Frustrating spins 1/2 on an 8-site fragment of the face-centred cubic lattice

All 8 sites have spin s = 1/2. H = Σ J Sᵢ·Sⱼ over 14 bonds:
J = 3 on 5–8, 6–8, 7–8
J = −1 on 1–3, 1–5, 2–5, 3–4, 4–5, 5–7
J = x on 1–2, 1–4, 2–4, 2–6, 5–6
As x rises from 0, bound the first point x* at which the ground state's total spin changes.

Bounds are rounded outwards (lower ones down, upper ones up), and the intercepts and slopes of the states' lines are rounded up. Percentages come from the printed bounds.

Write H = A + xB. For x ≤ 0, Lieb–Mattis applies to the sublattices {1…7} and {8}, of spins 7×1/2 = 7/2 and 1/2, so S = 3. Let E be the lowest energy with S = 3, and F that of the other 4 sectors. Certified diagonalization (<0.1 s) gives, at x = 0:
S | multiplets | energy ≥ | slope ⟨B⟩ ≤
0 | 14 | −4.096 | −0.211
1 | 28 | −4.405 | −0.144
2 | 20 | −4.799 | 0.073
3 | 7 | −5.157 | 1.209
4 | 1 | 0.749 | 1.251

Split B into solvable pieces, with S(…) summing spins:
  0.5 S(1,2,4)² ≥ 0.5×(1/2)×(3/2) = 0.375
  S₆·S(2,5) ≥ −(1/2)×(1 + 1) = −1
Subtract the squares' s(s+1) terms, 1.5×0.75 = 1.125. So B ≥ 0.375 − 1 − 1.125 = −1.75. By Weyl, F ≥ −4.799 − 1.75x while E's state at x = 0 gives E ≤ −5.156 + 1.209x, so x* ≥ 0.357/2.959 ≥ 0.120.

E and F are concave, so they lie above their chords and below their states' lines ⟨A⟩ + x⟨B⟩. The spin holds while one of E's lines is under F's chords, and has changed once one of F's lines is under E's chords. A coarse scan first finds the spin changed at x = 0.5, so start there.
x = 0.5: E ≥ −4.556 with line −5.153 + 1.197x, and F ≥ −5.027 (S = 2) with line −4.697 − 0.656x.
  −5.156 + 1.209x minus F's chord is −0.357 at 0 and 0.4755 at 0.5, so x* ≥ 0.5×0.357/0.8325 ≥ 0.214.
  −4.697 − 0.656x minus E's chord is 0.46 at 0 and −0.469 at 0.5, so x* ≤ 0.5×0.46/0.929 ≤ 0.248.
x = 0.23: E ≥ −4.88 with line −5.156 + 1.204x, and F ≥ −4.865 (S = 2) with line −4.747 − 0.509x.
  [0, 0.23] is safe: at worst, at 0.23, −4.879 < −4.865.
  −5.156 + 1.204x minus F's chord is −0.01408 at 0.23 and 0.473 at 0.5, so x* ≥ 0.23 + 0.27×0.01408/0.48708 ≥ 0.2378.
  −4.747 − 0.509x minus E's chord is 0.01593 at 0.23 and −0.4455 at 0.5, so x* ≤ 0.23 + 0.27×0.01593/0.46143 ≤ 0.2394.
x = 0.24: E ≥ −4.8673 with line −5.156 + 1.2033x, and F ≥ −4.8695 (S = 2) with line −4.7446 − 0.5199x.
  −5.156 + 1.2033x minus F's chord is −0.014241 at 0.23 and 0.002292 at 0.24, so x* ≥ 0.23 + 0.01×0.014241/0.016533 ≥ 0.2386.
  −4.7446 − 0.5199x minus E's chord is 0.015823 at 0.23 and −0.002076 at 0.24, so x* ≤ 0.23 + 0.01×0.015823/0.017899 ≤ 0.2389.

So 0.2386 ≤ x* ≤ 0.2389. The width is 0.13% of the lower end, and Weyl's bound reached 50% of that end. To first order in x, S = 2 would cross at (−4.799 + 5.157)/(1.209 − 0.073) ≈ 0.315. Classical spins start to cant near 0.256. Further diagonalization finds a ground state with S = 2 at x = 0.24, 0.5 and 1; S = 0 or 1 (tied to rounding) at x = 1.5, 2, 3, 5 and 10.